The order of the low levels of two electrons on charges 3/2, 3/2 and 1/2 (equilateral triangle, R = 1.25 bohr)

Two electrons move in the continuum around fixed point charges: X(1), X(2) and X(3) form an equilateral triangle of side R, where R = 1.25. In atomic units Ĥ = h₁ + h₂ + 1/r₁₂, with h = −∇²/2 − (3/2)/r_X(1) − (3/2)/r_X(2) − (1/2)/r_X(3). Energies omit the Coulomb energy among the centres, 2·(3/4)/1.25 + (9/4)/1.25 = 3. The point group is C2v, with X(1) at (0, 0.63, −0.15), X(2) at (0, −0.63, −0.15) and X(3) at (0, 0, 0.93). Levels are numbered 1¹A₁, 2¹A₁, … in each sector. How much of their order can be proved?

Bounds are rounded outwards (lower ones down, upper ones up). Gaps come from the printed numbers.

The states of h below −0.29 are counted by the eigenvalues above 1 of its Birman–Schwinger kernel. Expanding that in 1518 Sturmians, with a bound on the rest, shows that eigenvalue number 31 is at most 0.944, so there are only 30: 13×a₁ + 7×b₂ + 7×b₁ + 3×a₂. Gaussian orbitals |i⟩ approximate those, and 4×a₁ + 2×b₂ + 2×b₁ + a₂ more allow for correlation. Bounds on their residuals prove h ≥ Σ eᵢ|i⟩⟨i| − 0.29(1 − P), where P projects on all 39. These are the main ones used below, with their radius about the centre of charge, their mean inverse distance from each kind of centre (which shows where they sit) and their e:

orbital | √⟨r²⟩ | ⟨1/r_X(1)⟩ | ⟨1/r_X(3)⟩ | e
1a₁ | 0.978 | 1.33 | 0.90 | −2.9857
1b₂ | 1.39 | 1.14 | 0.68 | −1.8158
2a₁ | 1.79 | 0.67 | 0.92 | −1.3757
1b₁ | 1.94 | 0.63 | 0.58 | −1.2527
3a₁ | 2.7 | 0.51 | 0.44 | −1.0378
2b₂ | 3.5 | 0.43 | 0.37 | −0.7419
4a₁ | 3.0 | 0.44 | 0.43 | −0.7210
3b₂ | 3.3 | 0.40 | 0.38 | −0.6913
1a₂ | 3.2 | 0.39 | 0.36 | −0.6796
6a₁ | 4.2 | 0.32 | 0.38 | −0.6276

Without repulsion a configuration has its bare energy, the sum of its e. A state with an electron outside P is only known to lie above −2.9857 − 0.29 = −3.2757, a ceiling on every bound from these orbitals. Bazley's projection restores part of the repulsion: by Cauchy–Schwarz, 1/r₁₂ is at least the operator that is (Q r₁₂ Q)⁻¹ on a set Q of configurations and 0 elsewhere, so that replacement lowers every level. Here Q holds all 1521 products, and the true Ĥ in the same space gives upper bounds (24 s). Each gap is relative to the level's distance below the one-electron ion at −2.985.

level | leading configuration (uncertified) | its bare energy | lower | upper | gap
1¹A₁ | (1a₁)² 96% | −2.9857 − 2.9857 = −5.9714 | −5.064 | −5.017 | 2.3%
1³B₂ | 1a₁ 1b₂ 98% | −2.9857 − 1.8158 = −4.8015 | −4.200 | −4.188 | 1.0%
1¹B₂ | 1a₁ 1b₂ 87% | −2.9857 − 1.8158 = −4.8015 | −3.932 | −3.875 | 6.4%
1³A₁ | 1a₁ 2a₁ 96% | −2.9857 − 1.3757 = −4.3614 | −3.828 | −3.819 | 1.1%
2¹A₁ | 1a₁ 2a₁ 88% | −2.9857 − 1.3757 = −4.3614 | −3.736 | −3.713 | 3.2%
1³B₁ | 1a₁ 1b₁ 95% | −2.9857 − 1.2527 = −4.2384 | −3.729 | −3.720 | 1.2%
1¹B₁ | 1a₁ 1b₁ 87% | −2.9857 − 1.2527 = −4.2384 | −3.663 | −3.645 | 2.7%
2³A₁ | 1a₁ 3a₁ 94% | −2.9857 − 1.0378 = −4.0235 | −3.628 | −3.622 | 0.94%
3¹A₁ | 1a₁ 3a₁ 85% | −2.9857 − 1.0378 = −4.0235 | −3.584 | −3.567 | 2.9%
2³B₂ | 1a₁ 2b₂ 83% | −2.9857 − 0.7419 = −3.7276 | −3.413 | −3.404 | 2.1%
2¹B₂ | 1a₁ 2b₂ 67% | −2.9857 − 0.7419 = −3.7276 | −3.385 | −3.364 | 5.5%
3³A₁ | 1a₁ 4a₁ 75% | −2.9857 − 0.7210 = −3.7067 | −3.360 | −3.350 | 2.7%
4¹A₁ | 1a₁ 4a₁ 78% | −2.9857 − 0.7210 = −3.7067 | −3.360 | −3.349 | 3.0%
3³B₂ | 1a₁ 3b₂ 79% | −2.9857 − 0.6913 = −3.6770 | −3.349 | −3.341 | 2.2%
3¹B₂ | 1a₁ 3b₂ 79% | −2.9857 − 0.6913 = −3.6770 | −3.348 | −3.338 | 2.8%
4³A₁ | 1a₁ 6a₁ 74% | −2.9857 − 0.6276 = −3.6133 | −3.342 | −3.335 | 2.0%
1³A₂ | 1a₁ 1a₂ 82% | −2.9857 − 0.6796 = −3.6653 | −3.342 | −3.334 | 2.3%
1¹A₂ | 1a₁ 1a₂ 81% | −2.9857 − 0.6796 = −3.6653 | −3.341 | −3.333 | 2.3%

The same calculation puts every other level at −3.332 or above, so exactly 9·1 + 9·3 = 36 states lie lower, counting each level's spin and spatial degeneracy. The proved order is 1¹A₁ < 1³B₂ < 1¹B₂ < 1³A₁ < {2¹A₁, 1³B₁} < 1¹B₁ < 2³A₁ < 3¹A₁ < 2³B₂ < 2¹B₂ < {3³A₁, 4¹A₁, 3³B₂, 3¹B₂, 4³A₁, 1³A₂, 1¹A₂}, with chains of overlapping enclosures in braces. Within braces, 3³A₁ lies below 3³B₂, 3¹B₂, 4³A₁, 1³A₂ and 1¹A₂; 4¹A₁ lies below 3¹B₂, 4³A₁, 1³A₂ and 1¹A₂.

Separate Temple–Lehmann bounds with correlated Gaussians narrow 1¹A₁ to [−5.02217600, −5.02217267], 1³B₂ to [−4.18977760, −4.18976842], 1¹B₂ to [−3.8849305, −3.8848993], 2¹A₁ to [−3.71694, −3.71678] and 3¹A₁ to [−3.57149, −3.57132]. That sharpens the order to 1¹A₁ < 1³B₂ < 1¹B₂ < 1³A₁ < 1³B₁ < 2¹A₁ < 1¹B₁ < 2³A₁ < 3¹A₁ < 2³B₂ < 2¹B₂ < {3³A₁, 4¹A₁, 3³B₂, 3¹B₂, 4³A₁, 1³A₂, 1¹A₂}. Within braces, 3³A₁ lies below 3³B₂, 3¹B₂, 4³A₁, 1³A₂ and 1¹A₂; 4¹A₁ lies below 3¹B₂, 4³A₁, 1³A₂ and 1¹A₂.

Where one configuration makes up at least half of both a triplet and a singlet of the same symmetry, the best of these enclosures test Hund's rule. The means are those of the pure configuration in each spin:

configuration | levels | ⟨r₁₂⟩ | ⟨1/r₁₂⟩ | singlet − triplet | lower level
1a₁ 1b₂ | 1³B₂, 1¹B₂ | 1.81, 1.28 | 0.638, 1.07 | [0.30483792, 0.30487830] | triplet
1a₁ 2a₁ | 1³A₁, 2¹A₁ | 2.03, 1.75 | 0.576, 0.750 | [0.10206, 0.11122] | triplet
1a₁ 1b₁ | 1³B₁, 1¹B₁ | 2.12, 1.88 | 0.555, 0.692 | [0.057, 0.084] | triplet
1a₁ 3a₁ | 2³A₁, 3¹A₁ | 2.70, 2.64 | 0.430, 0.521 | [0.05051, 0.05668] | triplet
1a₁ 2b₂ | 2³B₂, 2¹B₂ | 3.39, 3.37 | 0.357, 0.406 | [0.019, 0.049] | triplet
1a₁ 4a₁ | 3³A₁, 4¹A₁ | 2.93, 2.91 | 0.410, 0.434 | [−0.010, 0.011] | undecided
1a₁ 3b₂ | 3³B₂, 3¹B₂ | 3.15, 3.14 | 0.378, 0.397 | [−0.007, 0.011] | undecided
1a₁ 1a₂ | 1³A₂, 1¹A₂ | 3.14, 3.13 | 0.377, 0.391 | [−0.007, 0.009] | undecided